One biased qubit and one mode with anisotropic coupling

With Pauli matrices X, Y, Z and an untruncated oscillator a, in units of a's quantum,
H = 0.25X + 0.5Z + a†a + [(0.8X − 0.4iY)a† + h.c.].
Bound the ground energy E from below, by sums of squares and by constraints on the ground state's moments.

Bounds are rounded outwards (lower ones down, upper ones up). Gaps and percentages come from the printed numbers, unless stated otherwise.

H is real. A Ritz state with up to 10 quanta gives E ≤ −0.98516496, which is S ≈ 0.426 below the uncoupled level at −0.559. Dropping the square A†A with A = 0.8X − 0.4iY + a leaves −0.8 + 0.25X − 0.14Z, so E ≥ −1.0866, a gap of 0.24 S.

Any other squares A†A may be dropped too, if what remains acts on the qubit alone. Letting A combine a, a† and qubit operators of the same symmetry gives −1.0062, closing 79% of that gap. Further terms in A, the best pair first, with the runners-up in brackets:
Za and Za†: −0.9923, 93% closed (in their place, the pair with Xa would reach about −1.0030 and that with iYa −1.0062).
Xa and Xa†: −0.98597, 99% closed (in their place, the pair with iYa would reach about −0.98597).

Pruned and rounded, such a certificate is H = R + Σ Qᵢⱼvᵢ†vⱼ, with Q positive semidefinite and given by its lower triangle:
v = (1, X, iY, Z, a, a†, Za, Za†),
Q = [0.072; 0.062, 0.413; 0.062, −0.167, 0.413; 0.072, 0.062, 0.062, 0.072; −0.028, 0.369, −0.169, −0.028, 0.488; 0.028, 0.031, 0.031, 0.028, 0, 0.012; −0.028, −0.169, 0.369, −0.028, −0.012, 0, 0.488; 0.028, 0.031, 0.031, 0.028, 0, 0.012, 0, 0.012].
Expanding reproduces H's terms with oscillators, here up to adjoints:
Xa: 0.369 + 0.031 + 0.369 + 0.031 = 0.8
iYa: 0.169 + 0.031 + 0.169 + 0.031 = 0.4
a†a: 0.488 + 0.012 + 0.488 + 0.012 = 1
a: −0.028 + 0.028 − 0.028 + 0.028 = 0
Za: −0.028 + 0.028 − 0.028 + 0.028 = 0
Za†a: −2·0.012 + 2·0.012 = 0
What remains is R = −0.994 + 0.002(X − Z), whose lowest eigenvalue gives E ≥ −0.997. This short version closes 88% of the first gap.

Allowing every A that is linear in the oscillator is the same as minimizing ⟨H⟩ over moments of degree 2 with all ⟨A†A⟩ ≥ 0, and gives −0.98597. An eigenstate also has ⟨[H, O]⟩ = 0, which that optimum violates. For example, with shares from unrounded bounds:
[H, Xa] = −0.8 − 0.4Z − Xa + iYa + 0.8(Za² − Za†a) has the mean 0.016. Imposed alone, it closes 15% of what is left.
[H, Za] = 0.4X − 0.8iY − 0.5iYa − Za − 0.8(Xa² − Xa†a) − 1.6i(Ya² + Ya†a) has the mean −0.020. Imposed alone, it closes 10% of what is left.
[H, iYa] = −0.4 − 0.8Z + Xa − iYa − 0.5Za − 1.6(Za² + Za†a) has the mean −0.026. Imposed alone, it closes 5.1% of what is left.
A ground state has ⟨O†[H, O]⟩ ≥ 0 as well, since O cannot lower its energy. One case limits the fourth moment:
O = a²: ⟨1.6Xa†²a − 0.8iYa†²a + 2a†²a²⟩ ≤ 0.

In the table O runs over the products whose commutator fits the degree, and ⟨Oᵢ†[H, Oⱼ]⟩ is a positive matrix.
constraints | moments | lower bound | gap/S | time
degree 2: squares | 13 | −0.98597 | 0.0019 | 10 ms
and [H, O] | 13 | −0.98563 | 0.0011 | 10 ms
and O†[H, O] | 13 | −0.98563 | 0.0011 | 20 ms
degree 4: squares alone | 32 | −0.98597 | 0.0019 | 20 ms
and O†[H, O] for O = a² | 32 | −0.985212 | 1.1e-4 | 20 ms
and [H, O] | 32 | −0.985188 | 5.4e-5 | 20 ms
and O†[H, O] | 32 | −0.98516497 | 2.3e-8 | 30 ms
Squares of degree 4 alone gain nothing, as their quartic terms cannot cancel. The solver's residuals are bounded with the ground state's ‖aᵏψ‖ ≤ 1.2ᵏ, which follows from taking those powers for O. Maximizing ⟨H⟩ under the last row's constraints gives E ≤ −0.959 with no trial state.

With ⟨H⟩ held below the Ritz bound, the sixth row encloses these moments of the equal mixture of ground states:
moment | first row's optimum (uncertified) | proved
⟨X⟩ | −0.933 | [−0.9391, −0.9386]
⟨Z⟩ | −0.220 | [−0.2264, −0.2259]
⟨Xa⟩ | −0.725 | [−0.7222, −0.7221]
⟨iYa⟩ | −0.105 | [−0.1003, −0.0998]
⟨a²⟩ | 0.538 | [0.5375, 0.5379]
⟨a†a⟩ | 0.602 | [0.5980, 0.5982]